Two coupled potential curves

(a) A particle on the line with two internal states has H = −d²/dx² + [[V₁, C], [C, V₂]] (ħ²/2m = 1), with V₁ = x² + 4x, V₂ = 4x² − x and C = 5. Enclose its lowest energy E₀.
(b) As in (a), with V₂ = 4x² − 4x.
(c) As in (a), with V₂ = 4x² − 6x.

Bounds are rounded outwards (lower ones down, upper ones up). Gaps and percentages come from the rounded numbers as printed.

(a) Each channel obeys −d²/dx² ≥ W′ − W² with a W of its own. So with Uᵢ = Vᵢ + Wᵢ′ − Wᵢ², H ≥ E if U₁ > E and (U₁ − E)(U₂ − E) ≥ C² everywhere.

The uncoupled oscillators' W₁ = x + 2 and W₂ = 2x − 1/4 give the constants −3 and 31/16, so E₀ ≥ −17/32 − √((79/32)² + 25) > −6.108.

Take W₁ = W₂ = 2x/3 + 2/3, and E = −49/10. Then
  U₁ − E = 5x²/9 + 28x/9 + 461/90 = (5/9)(x + 14/5)² + 23/30
  U₂ − E = 32x²/9 − 17x/9 + 461/90
  (U₁ − E)(U₂ − E) − C² = 160x⁴/81 + 811x³/81 + 4099x²/270 + 5071x/810 + 10021/8100 = (160/81)(x² + 811x/320 + 5/8)² + (143/5760)(x + 8/143)² + 19969/42900
so E₀ ≥ −49/10 = −4.9.

Take W₁ = 3x/4 + 1 and W₂ = 5x/4 + 1/2, and E = −119/25. Then
  U₁ − E = 7x²/16 + 5x/2 + 451/100 = (7/16)(x + 20/7)² + 657/700
  U₂ − E = 39x²/16 − 9x/4 + 144/25
  (U₁ − E)(U₂ − E) − C² = 273x⁴/256 + 327x³/64 + 12621x²/1600 + 1701x/400 + 611/625 = (x + 2)²[(273/256)(x + 36/91)² + 9461/145600] + (1/64)(x − 8/5)² + 101/10000
so E₀ ≥ −119/25 = −4.76.

Upper bound. Put exp(−a(x − bᵢ)²/2) in channel i, with overlap exp(−a(b₁ − b₂)²/4). For a = 1, b₁ = −4/3 and b₂ = −2/3, the channels' energies are 1/2 + 1/2 − 32/9 = −23/9 and 1/2 + 2 + 22/9 = 89/18, and their coupling is 5e^(−1/9). So E₀ ≤ 43/36 − √((15/4)² + 25e^(−2/9)) < −4.643.

So −4.760 ≤ E₀ ≤ −4.643, a gap of 16% of the height above the lower adiabatic curve's minimum (0.742). Numerically (uncertified) E₀ ≈ −4.6689. On the same scale the lower bounds −6.108, −4.900 and −4.760 miss it by 194%, 31% and 12%, and the upper by 3.5%.

(b) The uncoupled oscillators' W₁ = x + 2 and W₂ = 2x − 1 give the constants −3 and 1, so E₀ ≥ −1 − √(2² + 25) = −1 − √29 > −6.386.

Take W₁ = W₂ = x/2 + 1/2, and E = −39/8. Then
  U₁ − E = 3x²/4 + 7x/2 + 41/8 = (3/4)(x + 7/3)² + 25/24
  U₂ − E = 15x²/4 − 9x/2 + 41/8
  (U₁ − E)(U₂ − E) − C² = 45x⁴/16 + 39x³/4 + 117x²/16 − 41x/8 + 81/64 = (45/16)(x² + 26x/15 − 1/2)² + (1/36)(x − 9/2)² + 593x²/360
so E₀ ≥ −39/8 = −4.875.

Take W₁ = 2x/3 + 1 and W₂ = 4x/3, and E = −23/5. Then
  U₁ − E = 5x²/9 + 8x/3 + 64/15 = (5/9)(x + 12/5)² + 16/15
  U₂ − E = 20x²/9 − 4x + 89/15
  (U₁ − E)(U₂ − E) − C² = 100x⁴/81 + 100x³/27 + 19x²/9 − 56x/45 + 71/225 = (100/81)(x² + 3x/2 − 3/10)² + (2/27)(x − 9/10)² + 13/90
so E₀ ≥ −23/5 = −4.6.

For a = 3/4, b₁ = −5/4 and b₂ = −1/4, the channels' energies are 3/8 + 2/3 − 55/16 = −115/48 and 3/8 + 8/3 + 5/4 = 103/24, and their coupling is 5e^(−3/16). So E₀ ≤ 91/96 − √((107/32)² + 25e^(−3/8)) < −4.377.

So −4.600 ≤ E₀ ≤ −4.377, a gap of 38% of the height above the lower adiabatic curve's minimum (0.592). Numerically (uncertified) E₀ ≈ −4.4084. On the same scale the lower bounds −6.386, −4.875 and −4.600 miss it by 334%, 79% and 32%, and the upper by 5.3%.

(c) The uncoupled oscillators' W₁ = x + 2 and W₂ = 2x − 3/2 give the constants −3 and −1/4, so E₀ ≥ −13/8 − √((11/8)² + 25) = −13/8 − √1721/8 > −6.811.

Take W₁ = W₂ = x/2 + 1/4, and E = −21/4. Then
  U₁ − E = 3x²/4 + 15x/4 + 91/16 = (3/4)(x + 5/2)² + 1
  U₂ − E = 15x²/4 − 25x/4 + 91/16
  (U₁ − E)(U₂ − E) − C² = 45x⁴/16 + 75x³/8 + 69x²/32 − 455x/32 + 1881/256 = (45/16)(x² + 5x/3 − 3/2)² + (89/32)(x − 5/178)² + 23179/22784
so E₀ ≥ −21/4 = −5.25.

Take W₁ = x/2 + 1/2 and W₂ = x − 1/2, and E = −19/4. Then
  U₁ − E = 3x²/4 + 7x/2 + 5 = (3/4)(x + 7/3)² + 11/12
  U₂ − E = 3x² − 5x + 11/2
  (U₁ − E)(U₂ − E) − C² = 9x⁴/4 + 27x³/4 + 13x²/8 − 23x/4 + 5/2 = (9/4)(x² + 3x/2 − 5/6)² + (5/16)(x − 1/5)² + 37/40
so E₀ ≥ −19/4 = −4.75.

For a = 2/3, b₁ = −4/3 and b₂ = 0, the channels' energies are 1/3 + 3/4 − 32/9 = −89/36 and 1/3 + 3 = 10/3, and their coupling is 5e^(−8/27). So E₀ ≤ 31/72 − √((209/72)² + 25e^(−16/27)) < −4.286.

So −4.750 ≤ E₀ ≤ −4.286, a gap of 49% of the height above the lower adiabatic curve's minimum (0.938). Numerically (uncertified) E₀ ≈ −4.3720. On the same scale the lower bounds −6.811, −5.250 and −4.750 miss it by 260%, 94% and 40%, and the upper by 9.2%.